Anisotropic four-photon Rabi model with a Stark term and a Kerr term: bounds on ⟨σz⟩

A doublet (σz = ±1, σ₊ = σ₋† = |↑⟩⟨↓|) couples to an untruncated oscillator a. In units of a's quantum,
H = a†a + 0.1σz + 0.5σz a†a + 0.25a†²a² + 0.03(a⁴σ₊ + a†⁴σ₋) + 0.05(a†⁴σ₊ + a⁴σ₋).
Enclose ⟨σz⟩ in the lowest of the states that H connects to |0,↑⟩ (no quanta).

Bounds are rounded outwards (lower ones down, upper ones up), and pivots are rounded down. Widths come from the printed numbers.

a⁴σ₋ annihilates |0,↑⟩, and a†⁴σ₋ and a†⁴σ₊ alternately generate |0,↑⟩, |4,↓⟩, |8,↑⟩, |12,↓⟩, |16,↑⟩, …. In this chain d(n) = ⟨n|H|n⟩ and β(n) = ⟨n−1|H|n⟩², counting sites from 0.
|8j,↑⟩: d(2j) = 8j + 0.1 + 0.5(8j) + 0.25(8j)(8j−1) = 16j² + 10j + 0.1, β(2j) = 0.0025(8j)(8j−1)(8j−2)(8j−3).
|8j+4,↓⟩: d(2j+1) = (8j+4) − 0.1 − 0.5(8j+4) + 0.25(8j+4)(8j+3) = 16j² + 18j + 4.9, β(2j+1) = 0.0009(8j+4)(8j+3)(8j+2)(8j+1).
Thus d = 0.1, 4.9, 26.1, 38.9, 84.1, 104.9, 174.1, 202.9, … and β = 0, 0.0216, 4.2, 10.692, 109.2, 104.652, 637.56, 442.26, ….

The lowest state is a trial state for H + εσz, whose lowest level therefore obeys E(ε) ≤ E(0) + ε⟨σz⟩. So E(0) is needed from above, and E(±ε) from below. The state ψ = (500, −16, 1) has Σψ² = 250257 and Σdψ² = 25000 + 1254.4 + 26.1 = 26280.5, and the links subtract 2(8000√0.0216 + 16√4.2) ≥ 2417, so ⟨H⟩ ≤ (26280.5 − 2417)/250257 ≤ 0.0954. Its own value of σz, (250000 − 256 + 1)/250257 ≈ 0.998, is no bound.

For ε = 0.05, d(2j) = 16j² + 10j + 0.15 and d(2j+1) = 16j² + 18j + 4.85. For any weight q > 0, a link can lower the energy by at most qψ(n)² + (β/q)ψ(n−1)², by a completed square. So H ≥ diag R, with R(n) = d(n) − q(n) − β(n+1)/q(n+1) and q(0) = 0. The weights q(2j) = 0.2(8j)(8j−1) and q(2j+1) = 0.2(8j+4)(8j+3) give
R(2j) = 16j² + 10j + 0.15 − 0.2(8j)(8j−1) − 0.0045(8j+2)(8j+1) = 2.912j² + 11.492j + 0.141,
R(2j+1) = 16j² + 18j + 4.85 − 0.2(8j+4)(8j+3) − 0.0125(8j+6)(8j+5) = 2.4j² + 5.7j + 2.075.
Beyond site 3, R(n) ≥ R(5) = 23.075 ≥ x = 0.1451, so there the pivots of H − x, eliminated inwards by p(n) = d(n) − x − β(n+1)/p(n+1), are at least q(n). From q(4) = 48, rounding down:
p(3): 38.7049 − 109.2/48 → 36.4299
p(2): 26.0049 − 10.692/36.4299 → 25.7114
p(1): 4.7049 − 4.2/25.7114 → 4.5415
p(0): 0.0049 − 0.0216/4.5415 → 0.0001
All are positive, so E(0.05) ≥ 0.1451.

For ε = −0.05, d(2j) = 16j² + 10j + 0.05 and d(2j+1) = 16j² + 18j + 4.95. The same q gives R(2j) = 2.912j² + 11.492j + 0.041 and R(2j+1) = 2.4j² + 5.7j + 2.175. Beyond site 3, R(n) ≥ R(5) = 23.175 ≥ x = 0.0453, and from q(4) = 48:
p(3): 38.9047 − 109.2/48 → 36.6297
p(2): 26.0047 − 10.692/36.6297 → 25.7128
p(1): 4.9047 − 4.2/25.7128 → 4.7413
p(0): 0.0047 − 0.0216/4.7413 → 0.0001
So E(−0.05) ≥ 0.0453.

Hence ⟨σz⟩ ≥ (0.1451 − 0.0954)/0.05 = 0.994 and ⟨σz⟩ ≤ (0.0954 − 0.0453)/0.05 = 1.002 (which is trivial). With more digits in the energies:
last site kept | ε | lower | upper | width/range of σz
1 | ±0.1 | 0.9938 | 1.0017 | 0.0040
1 | ±0.01 | 0.959 | 1.036 | 0.039
1 | ±0.001 | 0.61 | 1.38 | 0.39
3 | ±0.1 | 0.99790 | 0.99809 | 9.5e-5
3 | ±0.01 | 0.997976 | 0.998017 | 2.1e-5
3 | ±0.001 | 0.99788 | 0.99811 | 1.2e-4
5 | ±0.1 | 0.99790 | 0.99808 | 9.0e-5
5 | ±0.01 | 0.997987 | 0.998006 | 9.5e-6
5 | ±0.001 | 0.9979956 | 0.9979975 | 9.5e-7

The curvature −E″(0) ≈ 0.0017 adds about 0.0017|ε| to the width at small ε, while errors in the energies are divided by |ε|. From the row with last site 5 and ε = ±0.001, 0.9979956 ≤ ⟨σz⟩ ≤ 0.9979975.